Is there a gap in a chain of 3 species with biased exchange?

Each site of an infinite chain has the states |0⟩, |1⟩, |2⟩, and H = Σhᵢ, where hᵢ acts on 2 consecutive sites as 2P₁ + 3P₂ + 2P₃ + (1/4)P₄, with orthogonal projectors on
P₁: 2|01⟩ − |10⟩
P₂: 3|02⟩ − |20⟩
P₃: |12⟩ − 4|21⟩
P₄: the span of |11⟩, |22⟩
Bound Δ, the infimum of the positive spectrum over all finite defects and domain walls between zero-energy states.

All bounds are rounded outwards (lower ones down, upper ones up). The percentage width comes from the printed bounds, as does the percentage after “at least”, which is rounded down.

The moves conserve the counts N(1) and N(2). Up to period 3, the repeating pattern on which no term acts is 0.

Upper bounds. H maps a finite defect in such patterns only to other shapes and positions of it, and any positive level among these is at least Δ (z is the Bloch phase per step, tried at ±1). A search of hundreds of defects for low levels gave these examples:
- …000 2 000… only hops, in steps of 1. On it 10H = 30 − 9z − 9z⁻¹. At z = 1 this is 6/5.
- …000 1 000… only hops, in steps of 1. On it 5H = 10 − 4z − 4z⁻¹. At z = 1 this is 2/5.

On 3 sites, h₁+h₂ splits the strings on which it acts into connected classes:
001 010 100: [[8,−4,0], [−4,10,−4], [0,−4,2]]/5, eigenvalues 0, 6/5, 14/5
002 020 200: [[27,−9,0], [−9,30,−9], [0,−9,3]]/10, eigenvalues 0, 21/10, 39/10
011 101 110: [[37,−16,0], [−16,40,−16], [0,−16,13]]/20, characteristic polynomial 400x³ − 1800x² + 1969x − 322, eigenvalues 0.198, 1.41, 2.90
012 021 102 120 201 210: [[292,−80,−136,0,0,0], [−80,779,0,0,−153,0], [−136,0,527,−153,0,0], [0,0,−153,71,0,−80], [0,−153,0,0,323,−136], [0,0,0,−80,−136,388]]/170, eigenvalues 0, 1.17, 1.38, 2.84, 3.66, …
022 202 220: [[59,−18,0], [−18,60,−18], [0,−18,11]]/20, characteristic polynomial 400x³ − 2600x² + 4201x − 813, eigenvalues 0.223, 2.27, 4.00
111 (and 1 more with this spectrum): 1/2
112 121 211 (and 1 more with this spectrum): [[25,−32,0], [−32,136,−32], [0,−32,145]]/68, characteristic polynomial 4624x³ − 20808x² + 24697x − 4690, eigenvalues 0.233, 1.68, 2.59

A short certificate, checked exactly, is M = {h₁,h₂} + ΣᵢΣ_P aᵢ(P) g(P) Pᵢ ≥ 0, where h = Σg(P) P:
projector | g | a₁, a₂ | g − Σa
P₁ | 2 | 0.47, 1.38 | 0.15
P₂ | 3 | 0.4, 2.45 | 0.15
P₃ | 2 | 1.38, 0.47 | 0.15
P₄ | 1/4 | 0.07, 0.03 | 0.15
The anticommutators have total weight 1 at distance 1, as in H², and farther terms commute and have products ≥ 0. So the translates of M add up to at most H² − 0.15H, and Δ ≥ 0.15.

Lower bounds. Let εₘ be the least nonzero level of m consecutive terms with open ends. Terms more than 1 apart commute, so their products are ≥ 0, and ‖h‖ ≤ 3. Squaring the block and adding its translates, as Knabe did, then gives Δ ≥ (mεₘ − 3)/(m − 1), which no length below makes positive. More flexibly, a semidefinite program makes Σᵢⱼhᵢhⱼ/(m − |i − j|) − γΣhᵢ/m + Y⊗1 − 1⊗Y ≥ 0 on the block, where Y acts on the excited states of m − 1 terms, within each class of strings that they connect. Over all translates Y cancels and only distant products are missing, so H² ≥ γH and Δ ≥ γ.
m | largest matrix | εₘ ≥ | in the class of | unknowns in Y | γ | seconds
2 | 6 | 0.1976 | 011 | 5 | 0.202 | 0.03
3 | 12 | 0.1829 | 0011 | 47 | 0.399999 | 0.05
4 | 30 | 0.1783 | 00011 | – | not run | 0.01
5 | 90 | 0.1767 | 000011 | – | not run | 0.03
6 | 210 | 0.1762 | 0000011 | – | not run | 0.1

What mattered at m = 3. Each version of that inequality is limited by a worst block state (uncertified), whose products at distance 0, 1, … add up to about the best γ, in units of its energy. With Y = 0 it has 70, 23, 7% of its energy on successive terms, whereas Y forces equal shares.
version | % of its energy in the leading parts of h | products by distance | γ
Y = 0 | P₄: 80, P₁: 20 | 0.5970, −0.5346, 0.0004 | 0.0627
no products beyond distance 1 | P₁: 100 | 2.000, −1.600 | 0.399999
full | P₁: 100 | 2.000, −1.600, ≈0 | 0.399999

So 0.399999 ≤ Δ ≤ 2/5, a width of under 0.001% of the upper bound. The level ε₆ ≤ 0.1763, with 84, 12, 3, 1, <1, ≈0% of its energy on successive terms, lies at least 55% below Δ: the ends put it inside the bulk gap.